Ground-state energy of soft matter in the plane with the soft-core repulsion 1/(1 + (r/1.35)¹²)

Identical classical particles lie in the plane at mean density 1, with the pair energy v(r) = 1/(1 + (r/1.35)¹²). They may coincide. Bound e₀, the infimum of the energy per particle e over all periodic configurations, with any cell and any number of particles in it.

Bounds are rounded outwards (lower ones down, upper ones up). Unless stated otherwise, gaps come from the printed bounds, and shares of the gap are rounded so that they add up.

Poisson summation gives, for any smooth and rapidly falling radial h,
e = [ĥ(0) − h(0)]/2 + ½ Σ n (v − h)(r) + ½ Σ m ĥ(k),
where n is the mean number of partners at distance r, m ≥ 0 is the Bragg intensity at |k| > 0 (1 for each reciprocal vector of a lattice), and transforms use exp(−2πik·x). The first term is Cohn and Kumar's bound if h ≤ v and ĥ ≥ 0. Numerically v̂(0) = 5.996, and v̂ dips to −0.59 at k = 0.59, so h = v isn't allowed. The triangular crystal has its first Bragg shell at 1.075, and putting that at the dip would take (1.075/0.59)² = 3.3 particles per site.

The best trial crystal from a wider scan, and four of its rivals, with each pair on a site costing v(0) = 1. Both v and e use the unrounded r, and e covers all shells, with the tail bounded.
crystal | per site | first three r (n) on other sites | v(r) | e, at most
triangular | 3 | 1.861 (18), 3.224 (18), 3.722 (18) | 0.0208, 2.91×10⁻⁵, 5.18×10⁻⁶ | 1.1873
square | 3 | 1.732 (12), 2.449 (12), 3.464 (12) | 0.0479, 0.000785, 1.23×10⁻⁵ | 1.292
triangular | 4 | 2.149 (24), 3.722 (24), 4.298 (24) | 0.00376, 5.18×10⁻⁶, 9.21×10⁻⁷ | 1.546
square | 4 | 2 (16), 2.828 (16), 4 (16) | 0.00887, 0.000140, 2.18×10⁻⁶ | 1.573
kagome | 3 | 1.612 (12), 2.792 (12), 3.224 (18) | 0.106, 0.000163, 2.91×10⁻⁵ | 1.641
Thick alternating slabs of two crystals do better: triangular with 3 per site (volume 0.97 per particle, e ≤ 1.22382) and triangular with 2 per site (volume 1.29 per particle, e ≤ 0.79936). The lever rule gives them 29/32 and 3/32 of the particles, so e₀ ≤ 1.1841.

A certificate of degree 3. With x = 0.3πr² and y = πk²/0.3, the transform takes x, x², x³ times e⁻ˣ to 1 − y, 2 − 4y + y², 6 − 18y + 9y² − y³ times 0.3^(−1) e⁻ʸ. So
h = (0.999 + 0.143x + 0.0298x² − 0.0376x³) e⁻ˣ has
ĥ = 0.3^(−1) (0.976 + 0.4146y − 0.3086y² + 0.0376y³) e⁻ʸ.
Interval arithmetic proves h ≤ v and ĥ ≥ 0. It's nearly tight at r = 0 (v = 1.000, h = 0.9990), r = 1.78 (v = 0.03496, h = 0.03486) and k = 0.68 (ĥ = 0.00044). With ĥ(0) = 3.2533 it gives e₀ ≥ 1.127.

Higher degrees, verified in the same way, with the best of five widths. Gaps are relative to the upper bound. The shells (uncertified) are the first with a weight over 0.001 in the relaxed optimum, the cheapest n, m ≥ 0 that obey Poisson's formula to that degree. No configuration need have them.
degree | x/πr² | r (n) | k (m) | lower bound | gap | seconds (for that width)
3 | 0.3 | 0 (1.65), 1.777 (17.2) | 0.676 (6.88) | 1.1299 | 4.6% | 0.04
7 | 0.3 | 0 (1.74), 1.781 (16.6), 3.205 (27.4) | 0.65 (6.06), 1.211 (17.3) | 1.1575 | 2.2% | 0.06
15 | 0.25 | 0 (1.75), 1.781 (16.5), 3.089 (16.9) | 0.648 (6), 1.125 (6.25) | 1.1601 | 2.0% | 0.1
27 | 0.5 | 0 (1.75), 1.781 (16.5), 3.085 (16.5) | 0.648 (6), 1.123 (6) | 1.1601 | 2.0% | 0.2
Degree 41 gave no better verified bound. So 1.1601 ≤ e₀ ≤ 1.1841.

The gap, from unrounded values, shell by shell in the best trial state (within a slab, m is multiplied by its density):
crystal, per site | shell | n or m | share of gap
triangular, 3 | r = 0 | 2 | under 0.1%
triangular, 3 | r = 1.833 | 18 | 30.1%
triangular, 3 | k = 0.63 | 6.19 | 14.7%
triangular, 3 | k = 1.091 | 6.19 | 0.9%
triangular, 2 | r = 0 | 1 | under 0.1%
triangular, 2 | r = 1.726 | 12 | 3.6%
triangular, 2 | k = 0.669 | 4.65 | 1.1%
triangular, 2 | k = 1.159 | 4.65 | under 0.1%
The density difference between the slabs, which is intensity near k = 0, supplies 48.4%. Farther shells supply 1.2%.

The last h also proves e₀ ≥ 1.6601ρ − 0.5 at every density ρ. If no two particles are closer than r₀, h ≤ v is only needed beyond it, and degree 41 gives e ≥ 1.1621 for r₀ = 0.05, e ≥ 1.1682 for r₀ = 0.1 and e ≥ 1.2098 for r₀ = 0.2. So no configuration that keeps all particles 0.2 apart can reach e₀.